Which orbitals give the best lower bound from a few operators: one Si–C σ bond and one Si–O π bond of the molecule C[SiH]=O with its C–Si bond stretched to 2.20 Å

The molecule CH₄OSi (SMILES C[SiH]=O), with its C–Si bond stretched from 1.89 to 2.20 Å. Bond lengths in Å: Si–O 1.51. We keep 4 electrons in 4 atom-centred combinations of RHF/6-31G* orbitals, and freeze the other 28. They are 1 = p(Si), 2 = p(O), 3 = sp(C→Si), 4 = sp(Si→C).

Let a_p and b_p remove an up and a down electron from orbital p, and E_pq = a_p†a_q + b_p†b_q. Then H = Σ h_pq E_pq + ½ Σ (pq|rs) (E_pq E_rs − δ_qr E_ps) is defined by these rounded integrals, with h_pq = h_qp and (pq|rs) = (qp|rs) = (rs|pq). Any others are set to zero. That can drop small repulsion integrals, apart from their mean field, which we add to h. With that and the rounding, this H is only a model of the active space. Energies are in millihartree.
h11 = −1128, h22 = −1490, h33 = −1284, h44 = −1300, h12 = −101, h34 = −229
(11|11) = 385, (11|22) = 296, (11|33) = 249, (11|44) = 364, (22|22) = 774, (22|33) = 198, (22|44) = 289, (33|33) = 667, (33|44) = 354, (44|44) = 485
(12|12) = 7, (14|14) = 43, (24|24) = 3, (34|34) = 15
(11|12) = 3, (11|34) = 5, (22|12) = −10, (22|34) = −25, (33|12) = −6, (33|34) = 12, (44|12) = −4, (44|34) = 28
(14|24) = −5, (23|24) = −2

E₀ is the lowest energy of this finite-basis H for 4 electrons with total spin 0. ⟨H⟩ is linear in the moments γ_pq = ⟨E_pq⟩ and Γ(pq|rs) = ⟨E_pq E_rs⟩ − δ_qr γ_ps, the spin-free one- and two-electron reduced density matrices (RDMs). As H is real, we can take the state to be real, with γ_pq = γ_qp and Γ(pq|rs) = Γ(rs|pq) = Γ(qp|sr). Minimizing ⟨H⟩ over all values of the moments that meet a chosen set of necessary conditions is a semidefinite program, and gives a lower bound (the variational 2-RDM method, or bootstrap).

Our operators are the excitations E_pq, the triplet excitations M_pq = √6 b_p†a_q, the singlet pairs S_pq = b_q a_p + b_p a_q, the triplet pairs T_pq = √6 a_q a_p, the hole pairs S† and T†, and c_p = √2 a_p and c†. The square roots only clear fractions. Averaging a state over all directions of its spin leaves γ and Γ unchanged, so we always do so, for trial states too. Then γ and Γ determine the averages of our operators' products. Normal ordering gives
⟨E_pq†E_rs⟩ = δ_pr γ_qs + Γ(qp|rs)
⟨M_pq†M_rs⟩ = 3δ_pr γ_qs − Γ(qp|rs) − 2Γ(qs|rp)
⟨S_pq†S_rs⟩ = Γ(pr|qs) + Γ(ps|qr)
For holes, add 2δ_pq w_rs + 2δ_rs w_pq − δ_ps w_rq − δ_rq w_ps to each Γ(pq|rs), where w = δ − γ.

The N-representability conditions that we impose are:
- Sum rules, two for the number of electrons and one for the total spin: Σ γ_pp = 4, Σ_r Γ(pq|rr) = 3γ_pq and Σ_r Γ(pr|rq) = 0.
- Box bounds: 0 ≤ γ_pp ≤ 2, 0 ≤ Γ(pp|qq) ≤ 4, and any other γ is within ±1 and Γ within ±2.
- ⟨A†A⟩ ≥ 0 for each single operator A above.
- The square O†O has ⟨O†O⟩ ≥ 0 for every real combination O of the operators in a chosen basis, so that their moment matrix ⟨A†B⟩ is positive semidefinite. It has a block for each type of operator, and the constant 1 counts as type E. Complete blocks give the P (S, T), Q (S†, T†) and G (E, M) conditions.

This H is small enough to diagonalize, so we do that first. To make a trial state, we take the main kets of the exact lowest state, and optimize and round their amplitudes. This trial state, which we don't normalize, gives an upper bound. In its kets, pq creates the singlet pair a_p†b_q† + a_q†b_p†, and pp creates a_p†b_p†.
ψ = 50|22 34⟩ + 47|22 33⟩ + 34|12 34⟩ + 34|22 44⟩ + 31|12 33⟩ + 22|12 44⟩ + 8|11 33⟩ + 8|11 34⟩ + 5|11 44⟩ + 2|14 23⟩
Its energy is U ≈ −4025.843, and its correlation energy, counted from the determinant of its most occupied natural orbitals, is 29. The orbitals hold 0.49, 1.51, 1.13 and 0.87 electrons. By the gap we mean U minus the lower bound, and by a gain or loss a rise or fall of the lower bound. We also solve with complete blocks beforehand, and use that bound and E₀ to judge our progress and decide when to stop.

We start with an empty basis. The bound is then −4684.

A complete block is the same condition in any orbitals, but a few operators are not, and nor are the box bounds. We add up to 23 operators in these orbitals, and then start again in localized orbitals that span the same space. To set that budget, we made a first run in each set of orbitals, not shown here. Each could go past 12 operators while its gap was still large, but had to stop once it had 24 or more. They added 24 and 23 respectively, and the first was cut off with its gap still large. We took the smallest number, but at least 12. At each step we look for single operators or small groups that would rule out the current minimizer, and shortlist them, mainly by cheap estimates that use ψ. We try each candidate by solving again, and keep the one that raises the bound most per operator. Those that we show or work through are picked afterwards: the winner, and a sample that favours large gains and violations. Choices are made before rounding, and ties or very near ties are broken arbitrarily. Gains, losses and computed bounds follow from the rounded gaps, so a very small gain or loss shows as zero. Moments, matrix entries, weights and other diagnostics are each rounded from unrounded values, so they can disagree in the last digits, or show as zero when small. Numbers are computed in floating point unless they are called proved. Proved bounds are rounded outwards, and the windows between them come from the printed numbers, as do percentages. By the minimizer we mean the optimal moments, taken near their analytic centre if they aren't unique.

In tables, O combines the new operators, and perhaps some already in the basis, so that its square has a negative average at the minimizer.

Steps 1 to 5, showing only what we keep:
step | gap | add | O | ⟨O†O⟩ | in ψ | gain
1 | 658 | S34†, S44† | S34† + S44† | −12 | <0.1 | 96
2 | 562 | S11† | S11† + S44† | −8.0 | 3.2 | 86
3 | 476 | S12† | S11† + S12† | −12 | 0.2 | 92
4 | 384 | S33† | S33† + S34† | −12 | 0.1 | 77
5 | 307 | E33, E34 | E33 − E34 | −1.9 | 0.07 | 104

Step 6. The gap is 202.9. We try 22 candidates, and show 9.
The off-diagonal moments that lower the minimizer's energy most, relative to ψ, are γ12 = 1 (0.81 in ψ; coefficient −202 in ⟨H⟩, counting every term with this moment), Γ(14|14) = −0.68 (0.00 in ψ; coefficient 43 in ⟨H⟩), Γ(22|34) = 2 (1.46 in ψ; coefficient −50 in ⟨H⟩) and Γ(12|22) = 2 (0.70 in ψ; coefficient −20 in ⟨H⟩).
add | O | ⟨O†O⟩ | in ψ | gain
M12, M21 | M21 − 0.8 M12 | −7.8 | 2.9 | 12.7
M13, M14 | M14 − 0.9 M13 | −5.1 | 0.10 | 10.5
M23, M41, M42 | M42 + 0.9 M23 − 0.9 M41 | −20 | 1.4 | 9.9
S11, S22 | S11 + 0.8 S22 | −4.9 | 2.0 | 10.8
S11, S22, S44 | S22 + 0.9 S11 + 0.9 S44 | −15 | 3.2 | 34.7
S23, S24 | S23 − S24 | −4.4 | 0.04 | 8.6
S22† | S22† + 0.7 S11† − 0.7 S34† | −11 | 2.2 | 29.9
T13, T23 | T13 − 0.7 T23 | −3.5 | 0.17 | 10.7
T14†, T24† | T24† + 0.7 T14† | −3.5 | 0.17 | 10.7
We keep S22†, which puts a singlet pair into p(O).

The dual solution is a certificate: it writes ⟨H⟩ as the bound plus nonnegative terms, such as weighted squares. A term's slack is its value in ψ, so the slacks add up to the gap and show where the bound, or ψ, falls short. In a tight certificate, an operator's square can therefore have a large weight only if the operator nearly annihilates ψ. A certificate's split into squares isn't unique, so squares that we quote in different places can come from different splits.

Step 7. The gap is 173.0. We try 22 candidates, and show 10.
Slack in each block or other part of the certificate, leaving out any that rounds to zero: box bounds 101, single operators 13, E 5, S† 54.
(a) The minimizer has Γ(13|14) = 0.91 (0.00 in ψ; coefficient 0 in ⟨H⟩) and Γ(13|41) = −2 (−0.24 in ψ; coefficient 0 in ⟨H⟩). For A = M13, B = M14 and C = M41,
⟨A†A⟩ = 3γ33 − 2Γ(11|33) − Γ(13|31) = 2.99
⟨A†B⟩ = 3γ34 − 2Γ(11|34) − Γ(13|41) = 5.18, ⟨B†B⟩ = 3γ44 − 2Γ(11|44) − Γ(14|41) = 1.82
⟨A†C⟩ = −3Γ(13|14) = −2.74, ⟨B†C⟩ = −3Γ(14|14) = 2.03, ⟨C†C⟩ = 3γ11 − 2Γ(11|44) − Γ(14|41) = 1.07
So O = A − B + 0.8C has ⟨O†O⟩ = −12, against 0.7 in ψ.
Adding M13, M14 and M41 would constrain Γ(13|41) and γ34, whose box-bound terms have slack 7 + 2 = 9. They gain 36.7.
(b) The minimizer has Γ(13|32) = −2 (−0.44 in ψ; coefficient 0 in ⟨H⟩), γ33 = 1.22, Γ(13|31) = −0.14 and Γ(23|32) = −1.22. For O = E23 + 0.8 E13,
⟨O†O⟩ = [γ33 + Γ(23|32)] + 0.64[γ33 + Γ(13|31)] + 1.6Γ(13|32) = 0.00 + 0.69 − 3.20 = −2.51, against 0.11 in ψ.
Adding E13 and E23 would constrain Γ(13|32), whose box-bound term has slack 16. They gain 16.9, though neither helps alone.
Gains from other candidates: E11 → 6.5; E21 → 2.4; E41 and E42 → 15.8; M11 and M34 → 8.0; M13 and M14 → 10.6; S13† and S14† → 10.0; T13 and T23 → 13.1; T14† and T24† → 13.1.
We keep M13, M14 and M41. The operator M13 − 1.1 M14 takes an electron from the antibonding combination of sp(C→Si) and sp(Si→C), φ3 − 1.1φ4 (where φ_p is orbital p), which holds only 0.03 electrons. So its square averages to only 0.12 in ψ, against 2.5 for M13 alone. The new certificate has M13 in the square of M14 − 0.76 M13 − 0.43 M41, with weight 8.7.

Step 8. The gap is 136.3. We try 23 candidates, and show 7.
Off the diagonal, the energy is lowered most by γ12 = 1 (0.81 in ψ; coefficient −202 in ⟨H⟩), Γ(22|34) = 2 (1.46 in ψ; coefficient −50 in ⟨H⟩) and Γ(14|41) = −0.66 (−0.23 in ψ; coefficient 43 in ⟨H⟩).
add | O | ⟨O†O⟩ | in ψ | gain
E11 | E33 − 0.9 E34 − 0.4 E11 | −0.19 | 0.074 | 8.4
E22 | E34 − 0.9 E22 | −0.20 | 0.92 | 0.9
E32, E42 | E32 + 0.9 E42 | −2.4 | 0.04 | 28.1
M22, M34, M43 | M34 − 0.9 M22 + 0.8 M43 | −5.5 | 1.1 | 29.9
M32 | M14 − 0.8 M13 − 0.4 M32 − 0.4 M41 | −0.23 | 0.18 | 0.0
T23, T24 | T24 − 0.8 T23 | −3.4 | 0.10 | 27.2
T13†, T14†, T24† | T14† + 0.9 T24† + 0.8 T13† | −10 | 0.2 | 41.3
We keep E32 and E42. The operator E42 + 1.1 E32 puts an electron into the bonding combination of sp(Si→C) and sp(C→Si), φ4 + 1.1φ3, which already holds 1.97 electrons. So its square averages to only 0.046 in ψ, against 0.88 for E42 alone. The new certificate has E42 in the square of E32 + 0.78 E42, with weight 17.

Step 9. The gap is 108.2. We try 23 candidates, and show 8.
Terms with most slack, taking at most one from each block: 204(1 − γ12) has 39; 10(2 + Γ(13|32)) has 16; the square of S22† + 0.52 S44† + 0.51 S34† + 0.34 S33† + … with weight 66 has 13.
add | O | ⟨O†O⟩ | in ψ | gain
E12 | E33 − 0.7 E12 − 0.6 E34 | −1.6 | 0.69 | 1.0
E41 | E41 − 0.7 E42 | −1.9 | 0.06 | 13.9
M12, M22 | M22 + 0.7 M12 | −1.3 | 0.01 | 42.9
M31 | M14 − 0.9 M13 − 0.4 M31 | −0.18 | 0.20 | 1.1
M42 | M41 − 0.7 M42 | −1.9 | 0.15 | 2.8
S12, S22 | S12 − 0.7 S22 | −0.85 | 0.004 | 32.9
T13, T23 | T13 − 0.7 T23 | −3.8 | 0.17 | 13.3
T14†, T24† | T24† + 0.7 T14† | −3.8 | 0.17 | 13.3
We keep M12 and M22. The operator M12 + 1.8 M22 puts an electron into the bonding combination of p(Si) and p(O), φ1 + 1.8φ2, which already holds 1.96 electrons. So its square averages to only 0.12 in ψ, against 3.2 for M12 alone. The new certificate has M12 in the square of M22 + 0.8 M12, with weight 43.

Step 10. The gap is 65.3. We try 28 candidates, and show 9.
Terms with most slack: 10(2 + Γ(13|32)) has 16; the square of S14 with weight 60 has 11.
Off the diagonal, the energy is lowered most by Γ(14|41) = −0.64 (−0.23 in ψ; coefficient 43 in ⟨H⟩), γ12 = 0.89 (0.81 in ψ; coefficient −202 in ⟨H⟩), Γ(14|42) = 0.95 (−0.37 in ψ; coefficient −10 in ⟨H⟩) and Γ(12|33) = 2 (0.91 in ψ; coefficient −12 in ⟨H⟩).
add | O | ⟨O†O⟩ | in ψ | gain
E22 | E33 − 0.5 E22 − 0.5 E34 | −0.22 | 0.16 | 1.8
E41 | E41 − 0.8 E42 | −2.2 | 0.11 | 14.1
M11 | M11 − 0.5 M12 | −1.2 | 0.08 | 12.1
M11, M44 | M11 − 0.6 M12 − 0.4 M44 | −2.1 | 0.28 | 21.1
M31 | M14 − 0.8 M13 − 0.3 M31 − 0.3 M41 | −0.10 | 0.11 | 0.6
M44 | M22 + 0.9 M12 + 0.7 M44 | −1.8 | 1.0 | 10.3
S13†, S14† | S13† + 0.9 S14† | −1.0 | 0.03 | 17.9
T13, T23 | T13 − 0.8 T23 | −4.0 | 0.29 | 10.2
T14†, T24† | T24† + 0.8 T14† | −4.0 | 0.29 | 10.2
We keep E41, which moves an electron from p(Si) to sp(Si→C). The operator E41 − 0.5 E42 takes an electron from the antibonding combination of p(Si) and p(O), φ1 − 0.5φ2, which holds only 0.05 electrons. So its square averages to only 0.030 in ψ, against 0.25 for E41 alone. The new certificate has E41 in the square of E41 − 0.53 E42, with weight 9.4, and its cross terms with E41 supply all of the coefficient −10 of Γ(14|42) in ⟨H⟩.

If a square averages to −v at the minimizer, forcing it up to zero should raise the bound by about kv²/2, where k is its stiffness. A new operator often gains more than that, since it allows other squares too. One extra solve gives the stiffness of every square: 1/k = gᵀ(∇²Φ)⁻¹g, where g is the gradient of that average with respect to the independent moments, and Φ = −μ Σ log det is the interior-point solver's barrier, summed over the blocks and scalar inequalities, at the central path's point with μ = gap/200. These estimates can be a poor guide, so we leave them out at steps where box bounds account for much of the gap.

Step 11. The gap is 51.2. We try 28 candidates, and show 9.
(a) The minimizer has Γ(12|33) = 2 (0.91 in ψ; coefficient −12 in ⟨H⟩), γ33 = 1.15, Γ(11|33) = 0.60, Γ(13|31) = −0.60, Γ(13|32) = −0.70, Γ(22|33) = 1.61 and Γ(23|32) = −0.63. For O = M23 + 0.7 M13,
⟨O†O⟩ = [3γ33 − 2Γ(22|33) − Γ(23|32)] + 0.49[3γ33 − 2Γ(11|33) − Γ(13|31)] − 1.4[2Γ(12|33) + Γ(13|32)] = 0.86 + 1.40 − 4.62 = −2.36, against 0.15 in ψ.
Adding M23 would give the enlarged matrix the lowest eigenvalue −2.4, whose eigenvector's square has stiffness 0.11, which suggests a gain of 0.3. It gains 3.4.
(b) The minimizer has Γ(11|11) = 0.66 (0.03 in ψ), γ11 = 0.66, γ12 = 0.89, γ22 = 1.34, Γ(11|12) = 0.28, Γ(11|22) = 0.33 and Γ(12|21) = 0.33. For O = M11 − 0.5 M12,
⟨O†O⟩ = [3γ11 − 3Γ(11|11)] + 0.25[3γ22 − 2Γ(11|22) − Γ(12|21)] − [3γ12 − 3Γ(11|12)] = 0.00 + 0.76 − 1.83 = −1.07, against 0.08 in ψ.
Adding M11 would give eigenvalue −0.86 and stiffness 17, so we expect 6.3. It gains 9.6.
Gains from other candidates: M24 → 1.7; M33 → 3.3; M42 → 4.9; S12 and S22 → 8.1; S13† and S14† → 15.1; S13†, S14† and S24† → 20.5; T13 and T23 → 4.2.
We keep M11, which flips the spin in p(Si).

Steps 12 to 16, showing only what we keep:
step | gap | add | O | ⟨O†O⟩ | in ψ | gain
12 | 41.6 | M21 | M11 + 0.8 M21 | −1.5 | 0.89 | 14.4
13 | 27.24 | 1 | E33 − 0.7 E34 − 0.4 | −0.072 | 0.035 | 6.29
14 | 20.95 | M42 | M41 − 0.9 M42 | −3.5 | 0.41 | 4.17
15 | 16.78 | S23†, S24† | S23† + 0.5 S24† | −0.20 | 0.031 | 3.68
16 | 13.10 | E43 | E33 − 0.5 E34 + 0.2 E43 − 0.8 | −0.021 | 0.012 | 3.72

With 23 operators added, the bound is −4035.22 and the gap is 9.38.

The sum-of-squares certificate for the conditions that we chose, rounded to rational numbers and verified in exact arithmetic, proves E₀ ≥ −4035.23. These are some of its main squares:
weight | operator | slack
79 | S34† + 0.73 S33† + 0.62 S44† + 0.07 S11† + … | 1.3
67 | S12† + 0.66 S11† − 0.03 S44† + … | 0.1
64 | M11 + 0.66 M21 + 0.44 M22 − 0.26 M12 | 0.3
The operator S34† + 0.9 S44† puts an electron into the bonding combination of sp(C→Si) and sp(Si→C), φ3 + 0.9φ4, which already holds 1.97 electrons. So its square averages to only 0.028 in ψ, against 1.2 for S34† alone.

With the trial state, we have proved −4035.23 ≤ E₀ ≤ −4025.84, a window of 9.39, or 32% of ψ's correlation energy. Our earlier diagonalization gave E₀ ≈ −4026.04, so the lower bound is off by 9.19 and the upper by 0.20.

Now take localized orbitals. In terms of the first set of orbitals χ, they are:
1 = π(Si–O) ≈ 0.44χ1 + 0.90χ2
2 = σ(C–Si) ≈ 0.76χ3 + 0.66χ4
3 = σ*(C–Si) ≈ 0.66χ3 − 0.76χ4
4 = π*(Si–O) ≈ 0.90χ1 − 0.44χ2
The integrals are rounded afresh, so E₀ may change a little:
h11 = −1498, h22 = −1516, h33 = −1067, h44 = −1118, h14 = 84, h23 = 40
(11|11) = 601, (11|22) = 225, (11|33) = 278, (11|44) = 387, (22|22) = 531, (22|33) = 451, (22|44) = 290, (33|33) = 428, (33|44) = 306, (44|44) = 376
(12|12) = 3, (13|13) = 6, (14|14) = 99, (23|23) = 111, (24|24) = 18, (34|34) = 22
(11|14) = −143, (11|23) = −45, (22|14) = 33, (22|23) = 48, (33|14) = 11, (33|23) = 37, (44|14) = −16, (44|23) = −54
(12|13) = −3, (12|24) = 6, (12|34) = −7, (13|24) = −6, (13|34) = 6, (14|23) = −7, (24|34) = −18

As before, we first diagonalize H, solve with complete blocks, and make a trial state:
ψ = 100|11 22⟩ − 14|22 44⟩ − 11|11 33⟩ + 5|14 22⟩ + 2|33 44⟩ − |11 44⟩ − |12 34⟩ − |14 33⟩
Its energy is U ≈ −4028.717, and its correlation energy, counted from its first ket, is 27. The orbitals hold 1.96, 1.97, 0.02 and 0.04 electrons, each rounded separately.

With the same starting basis, the bound is −6528.

Step 1. The gap is 2499. We try 22 candidates, and show 6.
Terms with most slack: 254(2 − Γ(11|14)) has 483; 110(2 + Γ(14|22)) has 238.
Off the diagonal, the energy is lowered most by Γ(11|14) = 2 (0.10 in ψ; coefficient −286 in ⟨H⟩), Γ(23|44) = 2 (0.00 in ψ; coefficient −108 in ⟨H⟩) and Γ(23|23) = −2 (−0.22 in ψ; coefficient 111 in ⟨H⟩).
add | O | ⟨O†O⟩ | in ψ | gain
M11, M14, M23 | M11 + M14 + 0.9 M23 | −40 | 0.1 | 932
M24, M34 | M24 + M34 | −12 | 0.1 | 244
M24, M43 | M24 + M43 | −12 | 0.1 | 72
S11, S14 | S14 − 0.6 S11 | −3.4 | 1.2 | 436
S11†, S14† | S11† − S14† | −12 | <0.1 | 590
S24†, S34† | S24† − 0.8 S34† | −5.1 | 1.3 | 384
We keep M11, M14 and M23. Since M14 puts an electron into the nearly full π(Si–O), it nearly annihilates ψ, and its square averages to only 0.12 there. The new certificate has M14 in the square of M11 + 0.87 M14 + 0.13 M23, with weight 61, and its cross terms with M14 supply all of the coefficient −14 of Γ(14|32) in ⟨H⟩.

Step 2. The gap is 1567. We try 22 candidates, and show 9.
Terms with most slack: 137(2 − Γ(24|43)) has 273; 111(2 + Γ(23|23)) has 198; 99(2 + Γ(14|14)) has 171.
(a) The minimizer has Γ(14|22) = −2 (0.17 in ψ; coefficient 66 in ⟨H⟩) and Γ(12|24) = −2 (−0.08 in ψ; coefficient 12 in ⟨H⟩). For A = S12† and B = S24†,
⟨A†A⟩ = 2 − γ11 − γ22 + Γ(11|22) + Γ(12|21) = 1
⟨A†B⟩ = −γ14 + Γ(12|24) + Γ(14|22) = −5, ⟨B†B⟩ = 2 − γ22 − γ44 + Γ(22|44) + Γ(24|42) = 2
So O = A + 0.9B has ⟨O†O⟩ = −6.4, against 0.02 in ψ.
Adding S12† and S24† would constrain Γ(14|22), γ14 and Γ(12|24), whose box-bound terms have slack 95 + 77 + 2 = 174. They gain 161.
(b) The minimizer has Γ(14|44) = 2 (−0.01 in ψ; coefficient −32 in ⟨H⟩), γ44 = 1, Γ(11|44) = 0, Γ(14|41) = 0 and Γ(44|44) = 0. For O = M14 + M44,
⟨O†O⟩ = [3γ44 − 2Γ(11|44) − Γ(14|41)] + [3γ44 − 3Γ(44|44)] − 6Γ(14|44) = 3.00 + 3.00 − 12.00 = −6.00, against 0.22 in ψ.
Adding M44 would constrain Γ(24|43), Γ(23|44) and Γ(14|44), whose box-bound terms have slack 273 + 163 + 131 = 567. It gains 465.
Gains from other candidates: E14, E41 and E44 → 287; E24 and E34 → 154; M32 → 173; M41 → 228; S22 and S33 → 193; S24 and S34 → 210; S22† and S33† → 203.
We keep M44, which flips the spin in π*(Si–O). The sum M11 + M44 is √6 times the spin-lowering operator of π(Si–O) and π*(Si–O) together, whose spins largely cancel: its square averages to 0.0023 in ψ, against 0.016 for M44 alone. The new certificate has M44 in the square of M11 + 0.97 M23 + 0.93 M44 + 0.49 M14, with weight 40, and its cross terms with M44 supply −72 of the coefficient −108 of Γ(23|44) in ⟨H⟩.

Step 3. The gap is 1102. We try 22 candidates, and show 8.
Terms with most slack: 111(2 + Γ(23|23)) has 198; 99(2 + Γ(14|14)) has 171; 43(2 − Γ(14|33)) has 86.
Off the diagonal, the energy is lowered most by Γ(11|14) = 1.57 (0.10 in ψ; coefficient −286 in ⟨H⟩), Γ(23|44) = 2 (0.00 in ψ; coefficient −108 in ⟨H⟩), Γ(23|23) = −2 (−0.22 in ψ; coefficient 111 in ⟨H⟩) and Γ(22|23) = −2 (0.00 in ψ; coefficient 96 in ⟨H⟩).
add | O | ⟨O†O⟩ | in ψ | gain
E14, E33, E41 | E14 − E33 + E41 | −9.0 | 1.5 | 182
M13, M21, M43 | M21 + 0.8 M13 + 0.8 M43 | −23 | 0.1 | 91
M22 | M22 − M23 | −12 | 0.1 | 60
M32 | M32 + 0.8 M14 − 0.8 M23 | −15 | 4.9 | 159
M41 | M41 − 0.8 M14 + 0.8 M23 | −15 | 4.6 | 196
S22, S33 | S22 + S33 | −8.0 | 3.1 | 222
S22†, S23† | S22† + S23† | −12 | 0.1 | 62
S22†, S33† | S22† + S33† | −8.0 | 3.1 | 222
We keep M41, which moves an electron from π(Si–O) to π*(Si–O) and flips its spin. The new certificate has M41 in the square of M41 + 0.56 M11 − 0.49 M14 + 0.13 M44 + …, with weight 34, and its cross terms with M41 supply all of the coefficient 99 of Γ(14|14) in ⟨H⟩.

Step 4. The gap is 906. We try 22 candidates, and show 11.
(a) The minimizer has Γ(23|23) = −2 (−0.22 in ψ; coefficient 111 in ⟨H⟩), γ22 = 1, γ33 = 1, Γ(22|33) = 0 and Γ(23|32) = 0. For O = M23 − M32,
⟨O†O⟩ = [3γ33 − 2Γ(22|33) − Γ(23|32)] + [3γ22 − 2Γ(22|33) − Γ(23|32)] + 6Γ(23|23) = 3.00 + 3.00 − 12.00 = −6.00, against 4.7 in ψ.
Adding M32 would constrain Γ(23|23), Γ(14|23), Γ(14|32) and Γ(23|44), whose box-bound terms have slack 198 + 16 + 14 + 6 = 234. It gains 111.
(b) The minimizer has Γ(22|23) = −2 (0.00 in ψ; coefficient 96 in ⟨H⟩), γ23 = 1 (0.00 in ψ; coefficient 80 in ⟨H⟩) and Γ(22|22) = 0. For O = M22 − M23,
⟨O†O⟩ = [3γ22 − 3Γ(22|22)] + [3γ33 − 2Γ(22|33) − Γ(23|32)] − 2[3γ23 − 3Γ(22|23)] = 3.00 + 3.00 − 18.00 = −12.00, against 0.1 in ψ.
Adding M22 would constrain Γ(14|22), Γ(22|23) and γ23, whose box-bound terms have slack 95 + 44 + 20 = 159. It gains 44.
Gains from other candidates: E23 and E32 → 111; M13, M34 and M43 → 68; M21 and M43 → 36; M33 → 44; S14, S22 and S33 → 270; S22, S33 and S44 → 302; S11† and S14† → 221; S22† and S23† → 63; S22† and S33† → 222.
We keep M32, which moves an electron from σ(C–Si) to σ*(C–Si) and flips its spin. The new certificate has M32 in the square of M23 + 0.46 M44 − 0.46 M32 − 0.28 M14 + …, with weight 41, and its cross terms with M32 supply all of the coefficient 111 of Γ(23|23) in ⟨H⟩.

Steps 5 to 14, showing only what we keep:
step | gap | add | O | ⟨O†O⟩ | in ψ | gain
5 | 795 | S11†, S14† | S11† − S14† | −4.0 | 0.03 | 253
6 | 542 | S23†, S33†, S44† | S44† − 0.8 S23† + 0.8 S33† | −14 | 6.4 | 274
7 | 267.8 | S22† | S14† + S22† | −8.0 | 0.06 | 98.1
8 | 169.7 | E14, E33 | E14 − E33 | −3.9 | 0.09 | 85.7
9 | 84.0 | M12, M34, M43 | M43 − 0.9 M34 + 0.7 M12 | −17 | 0.2 | 49.3
10 | 34.7 | E32 | E14 − 0.6 E32 | −1.6 | 0.74 | 15.7
11 | 19.03 | E44 | E44 − 0.6 E32 | −1.6 | 0.79 | 8.04
12 | 10.99 | M24 | M24 + M43 | −0.37 | 0.075 | 1.62
13 | 9.37 | E11, E22 | E33 − 0.9 E44 − 0.6 E11 + 0.6 E22 | −0.18 | 0.016 | 3.13
14 | 6.24 | E41 | E14 − 0.4 E33 + 0.2 E41 − 0.1 E32 | −0.026 | 0.038 | 2.02

With 23 operators added, the bound is −4032.94 and the gap is 4.22.

The sum-of-squares certificate for the conditions that we chose, rounded to rational numbers and verified in exact arithmetic, proves E₀ ≥ −4032.95. These are some of its main squares:
weight | operator | slack
102 | S22† + 0.13 S33† + 0.06 S23† + 0.04 S44† + … | 0.54
81 | E14 − 0.68 E11 + 0.63 E22 + 0.39 E33 + … | 0.69
79 | M23 + 0.54 M44 + 0.42 M11 − 0.12 M32 + … | 0.41

With the trial state, we have proved −4032.95 ≤ E₀ ≤ −4028.71, a window of 4.24, or 16% of ψ's correlation energy. Our earlier diagonalization gave E₀ ≈ −4028.84, so the lower bound is off by 4.11 and the upper by 0.13.

Each set of orbitals has its own trial state, and complete blocks would leave them gaps of 1.759 and 1.740. So to compare them, we give how far each gap is above that:
operators added, at most | atom-centred orbitals | localized orbitals
0 | 656 | 2497
5 | 305 | 904
9 | 171.2 | 540
14 | 106.4 | 82.3
18 | 25.48 | 17.29
23 | 7.62 | 2.48